Weighted clusters for the spin-1/2 XXZ model on the diamond-decorated honeycomb lattice, J = (1, 1), Δ = 2

Spins 1/2 sit on the infinite honeycomb lattice with every bond replaced by a bonded pair of sites, each joined to both its ends. Its 2D cell has eight sites (A1, A2, B1 to B6), and B3(−1,0) is B3 shifted by (−1,0) cells. Each cell's 15 bonds form two symmetry classes:
class 1, J₁ = 1: A1–B1, A1–B2, A1–B3(−1,0), A1–B4(−1,0), A1–B5, A1–B6, A2–B1, A2–B2, A2–B3, A2–B4, A2–B5(0,1), A2–B6(0,1) (making a connected net)
class 2, J₂ = 1: B1–B2, B3–B4, B5–B6 (making dimers)
H = Σ J (SˣᵢSˣⱼ + SʸᵢSʸⱼ + Δ SᶻᵢSᶻⱼ) counts each bond once, with Δ = 2 and ħ = 1. Bound the ground-state energy per site, e.

Bounds are rounded outwards (lower ones down, upper ones up). Gaps and percentages come from the printed numbers.

Let t₁, t₂ be the means of ⟨SˣSˣ + SʸSʸ⟩ over each class and z₁, z₂ those of ⟨SᶻSᶻ⟩ over each class. Then e = 1.5 t₁ + 0.375 t₂ + 3z₁ + 0.75 z₂. One bond splits by its total Sᶻ, with levels −1, 0, 0.5. Term by term, e ≥ −(15/8) × 1 = −1.8750.

Any state bounds e from above. These repeat a unit along the given cell vectors, perhaps with commuting or disjoint gates on top, so that interval arithmetic can evaluate them on the infinite lattice.
optimized unit | repeated by | e ≤
eight unentangled spins | (1,0) (0,1) | −0.5625 + 10⁻⁶
eight spins with 15 commuting gates exp(−iθSᶻSᶻ), one a bond, in local axes | (1,0) (0,1) | −0.6266
one 16-site cluster | (1,0) (1,−2) | −0.6122
one 14-site and one 10-site cluster joined by three 4-site and one 3-site gate | (1,1) (1,−2) | −0.6269

For Anderson's cluster bound, spread one cell's total couplings, 12 for t₁, 3 for t₂, 24 for z₁ and 6 for z₂, over the matching terms in a cluster, to make an operator W. Averaged over its symmetry copies, ⟨W⟩ = 8e in the ground state, so e ≥ λ/8 for its lowest eigenvalue λ. The weights can be tuned, and other terms added with weights that cancel over equivalent places, since neither changes that average. These are six of 33 clusters tried with tuned weights, each the best trade-off of bound and simplicity in its size range, except V, picked as a weaker contrast:
I, A1 with four of its six neighbours: A1, B5, B3(−1,0), B6, B4(−1,0)
II, A1 with its six neighbours: A1, B1, B2, B5, B6, B3(−1,0), B4(−1,0)
III, a triangle with four of its five neighbours and two further sites: A2, B1, B2, B3, B4, B5(0,1), B6(0,1), A1(1,0), A1(0,1)
IV, A1 with its six neighbours and three further sites: A1, B1, B2, B5, B6, B3(−1,0), B4(−1,0), A2, A2(−1,0), A2(0,−1)
V, B1 with its three neighbours and eight further sites: B1, B2, A1, A2, B3, B5, B3(−1,0), B5(0,1), A1(1,0), A1(0,1), A2(−1,0), A2(0,−1)
VI, a triangle with its five neighbours and six further sites: A2, B1, B2, A1, B3, B4, B5(0,1), B6(0,1), A1(1,0), A1(0,1), B1(1,0), B1(0,1), B2(1,0), B2(0,1)

The table has certified lower bounds on e, with the number of free weights in brackets. The gap is from a row's best bound to the best trial state's energy, relative to that energy's magnitude, 0.6269.
cluster | sites | bonds by class | equal weights | tuned weights | added pair terms | added four-site terms | gap | seconds
I | 5 | 4+2 | −0.6845 | none free | none free | none free | 9.2% | <0.1
II | 7 | 6+3 | −0.6368 | none free | none free | none free | 1.6% | 0.2
III | 9 | 10+3 | −0.7378 | −0.6307 (6) | −0.6297 (12) | not run | 0.45% | 0.9
IV | 10 | 12+3 | −0.7113 | −0.6296 (2) | none free | −0.6294 (3) | 0.40% | 1
V | 12 | 12+1 | −1.0356 | −0.6784 (6) | −0.6690 (18) | not run | 6.7% | 3
VI | 14 | 16+5 | −0.7068 | −0.6296 (12) | −0.6291 (30) | not run | 0.35% | 11
On VI, tuned weights close 97% of the gap from −0.7068 and added pair terms 0.63%. The 10 sites of IV beat the 12 of V by 0.0396.

Number the sites of IV from 1 to 10. Each row's terms share its weight evenly.
for | terms | equal weight | mean in a ground state of that W | tuned weight
t₁ | 1–2, 1–3, 1–4, 1–5, 1–6, 1–7 | 6 | −0.110 | 10.71
t₁ | 2–8, 3–8, 4–10, 5–10, 6–9, 7–9 | 6 | −0.264 | 1.29
t₂ | 2–3, 4–5, 6–7 | 3 | 0.090 | 3
z₁ | 1–2, 1–3, 1–4, 1–5, 1–6, 1–7 | 12 | −0.185 | 24.07
z₁ | 2–8, 3–8, 4–10, 5–10, 6–9, 7–9 | 12 | −0.205 | −0.07
z₂ | 2–3, 4–5, 6–7 | 6 | 0.160 | 6
Equal weights let t₁ be −0.264 on 2–8 but −0.110 on the equivalent 1–2. Tuning gives these two terms the weights 0.22 and 1.8, and both means become −0.089 in a mixture of the tuned W's lowest states. For total Sᶻ = 0, 1, 2, 3, 4, W's lowest levels are −4.5832, −5.0367, −5.0372, −5.0288, −5.0124, and no other sector goes below the least of them. With these rounded weights, interval Cholesky factorization proves W ≥ −5.0373, so e ≥ −0.6297. The table's −0.6296 comes from a separate certificate, with the weights tuned to seven decimals.

The best lower bound is the table's entry for VI with added pair terms, whose certificate isn't printed. So −0.6291 ≤ e ≤ −0.6269, which is 0.0644 to 0.0666 below the unentangled state's −0.5625. Diagonalizing 16 sites with periods (1,0) (1,−2) gives an uncertified −0.6298, which the lower bound rules out for the infinite lattice.
uncertified mean | optimum of cluster VI | best trial state | difference × coefficient in e
t₁ | −0.0867 | −0.0834 | 0.0050
t₂ | 0.0155 | 0.0141 | −0.0005
z₁ | −0.2269 | −0.2279 | −0.0030
z₂ | 0.2345 | 0.2354 | 0.0007
The last column adds up to 0.0022, which is cluster VI's gap.

Retuning cluster IV, without added terms, at other values of Δ gives these bounds, beside its uncertified means:
Δ | e ≥ | t₁ | t₂ | z₁ | z₂
0.5 | −0.3662 | −0.28 | 0.24 | −0.05 | 0.01
1 | −0.4063 | −0.18 | −0.04 | −0.06 | −0.07
1.5 | −0.5085 | −0.12 | 0.03 | −0.21 | 0.22
2.5 | −0.7581 | −0.07 | 0.01 | −0.23 | 0.24
3 | −0.8902 | −0.06 | 0.01 | −0.24 | 0.24
4 | −1.1606 | −0.05 | 0.004 | −0.24 | 0.25
Used as a trial state at another Δ, the original ground state has energy e + (1.5 z₁ + 0.375 z₂)(Δ − 2), which can't be below that row's bound. Since e ≤ −0.6269, Δ = 2.5 gives 1.5 z₁ + 0.375 z₂ ≥ (−0.7581 + 0.6269)/0.5 ≥ −0.263 and Δ = 1.5 gives 1.5 z₁ + 0.375 z₂ ≤ (−0.5085 + 0.6269)/(−0.5) ≤ −0.236.